Casimir bounds for Cu₁₀Ni₂ as a 12-site fragment of the simple cubic lattice

Sites 1, 3, 4, 5, 6, 8…12 are Cu²⁺ (s = 1/2); sites 2, 7 are Ni²⁺ (s = 1). H = Σ J Sᵢ·Sⱼ over 15 bonds (model values, cm⁻¹):
J = 60 on 1–2, 2–3, 5–7, 6–7, 7–8, 7–9
J = 12 on 2–7
J = 10 on 1–5, 3–9, 4–5, 4–6, 5–11, 8–10, 9–10, 9–12
Bound E₀, the lowest of its 9216 energies, by splitting H into solvable pieces.

Bounds are rounded outwards (lower ones down, upper ones up). Gaps, the slack and its shares come from the printed numbers.

If H is a sum of pieces, E₀ is at least the sum of their lowest eigenvalues. S(A) sums the spins on the sites A, so S(A)² = Σ s(s+1) + 2Σ Sᵢ·Sⱼ. Two such spins of sizes a and b, coupled to c (written a ⊗ b → c), have S(A)·S(B) = [c(c+1) − a(a+1) − b(b+1)]/2. Images are under (1 3)(4 10)(5 9)(6 8)(11 12).

Minimizing each bond, E₀ ≥ −6×60×(1/2)×(1 + 1) − 8×10×(1/2)×(1/2 + 1) − 12×1×(1 + 1) = −444. That would need S₇·S(2,5,6,8,9) = −2 − 4×1 = −6, below its minimum −4.

A star is a site with some of its neighbours. A linear program shares the couplings among stars:
  10 S₅·S(1,4,7,11) ≥ −10×(1/2)×(5/2 + 1) = −17.5; likewise S₉·S(3,7,10,12)
  50 S₇·S(5,6,8,9) ≥ −50×1×(2 + 1) = −150
  12 S₂·S(1,3,7) ≥ −12×1×(2 + 1) = −36
  48 S₂·S(1,3) ≥ −48×1×(1 + 1) = −96
  10 S₆·S(4,7) ≥ −10×(1/2)×(3/2 + 1) = −12.5; likewise S₈·S(7,10)
Pairs in several pieces get their full J: 48 + 12 = 60 on 1–2; 50 + 10 = 60 on 5–7, 6–7 (and pairs equivalent by symmetry). So E₀ ≥ −2×17.5 − 150 − 36 − 96 − 2×12.5 = −342. Bicliques such as S(1,7)·S(2,5) gain nothing.

Any state's mean energy bounds E₀ from above. A collinear state with 2, 5, 6, 8, 9 down satisfies every bond and gives −6×30 − 12 − 8×2.5 = −212. In a coupled state Sᵢ acts as gᵢS(A) (projection theorem), with g = 1 at first. Joining A to B adds the energy K times the product S(A)·S(B), where K = Σ J gᵢgⱼ over the bonds between them:
  Align S(1,3) to 1: g = 1/2.
  Align S(4,10,11,12) to 2: g = 1/4.
  Align S(5,6,8,9) to 2: g = 1/4.
  S(1,3) with S₂, 1 ⊗ 1 → 0: product (0 − 2 − 2)/2 = −2, K = 2×60×(1/2) = 60, energy −120.
  S(5,6,8,9) with S₇, 2 ⊗ 1 → 1: product (2 − 6 − 2)/2 = −3, K = 4×60×(1/4) = 60, energy −180; g scales by (6 − 3)/2 = 3/2 and −1/2.
  S(4,10,11,12) with S(5…9), 2 ⊗ 1 → 1: product (2 − 6 − 2)/2 = −3, K = 6×10×(1/4)×(3/8) = 5.625, energy −16.875.
So E₀ ≤ −120 − 180 − 16.875 = −316.875, with S = 1 carried by S(4…12).

method | certified E₀ | relative gap to −322.11
15 bonds | ≥ −444.00 | 38%
+ 58 stars | ≥ −342.00 | 6.2%
+ 4 bicliques | ≥ −342.00 | 6.2%
+ mixtures of S(A)², S(B)², S(A)·S(B) on pairs, ≤ 6 connected sites, stars or bicliques (0.3 s) | ≥ −342.00 | 6.2%
SDP, ⟨O†O⟩ ≥ 0 for O linear in the spins (36 moments, <0.1 s) | ≥ −524.91 | 63%
SDP, O quadratic (857 moments, 1 s) | ≥ −323.03 | 0.29%
collinear | ≤ −212.00 | 34%
coupled | ≤ −316.87 | 1.6%
diagonalization (blocks ≤ 526, 0.2 s) | −322.12 to −322.11 | 0

Uncertified ⟨Sᵢ·Sⱼ⟩, averaged over images, in the ground state (coupled state in brackets): −0.982 (−1.000) on 1–2, −0.107 (0.000) on 1–5, −0.370 (0.000) on 2–7, −0.364 (−0.281) on 4–5, −0.376 (−0.281) on 4–6, −0.730 (−0.750) on 5–7, −0.253 (−0.281) on 5–11, −0.752 (−0.750) on 6–7. The last split's slack, −322.11 + 342 = 19.89, divides among its pieces by how far their means in that state (from unrounded correlations) exceed their minima:
piece | mean | minimum | share with images
12 S₂·S(1,3,7) | −28.0 | −36 | 40%
10 S₅·S(1,4,7,11) | −14.54 | −17.5 | 30%
10 S₆·S(4,7) | −11.28 | −12.5 | 12%
50 S₇·S(5,6,8,9) | −148.2 | −150 | 9%
48 S₂·S(1,3) | −94.3 | −96 | 9%

Diagonalization finds S = 1 for the ground state. It puts other total spins, led by 0, above −319.74, so at least 2.37 cm⁻¹ higher.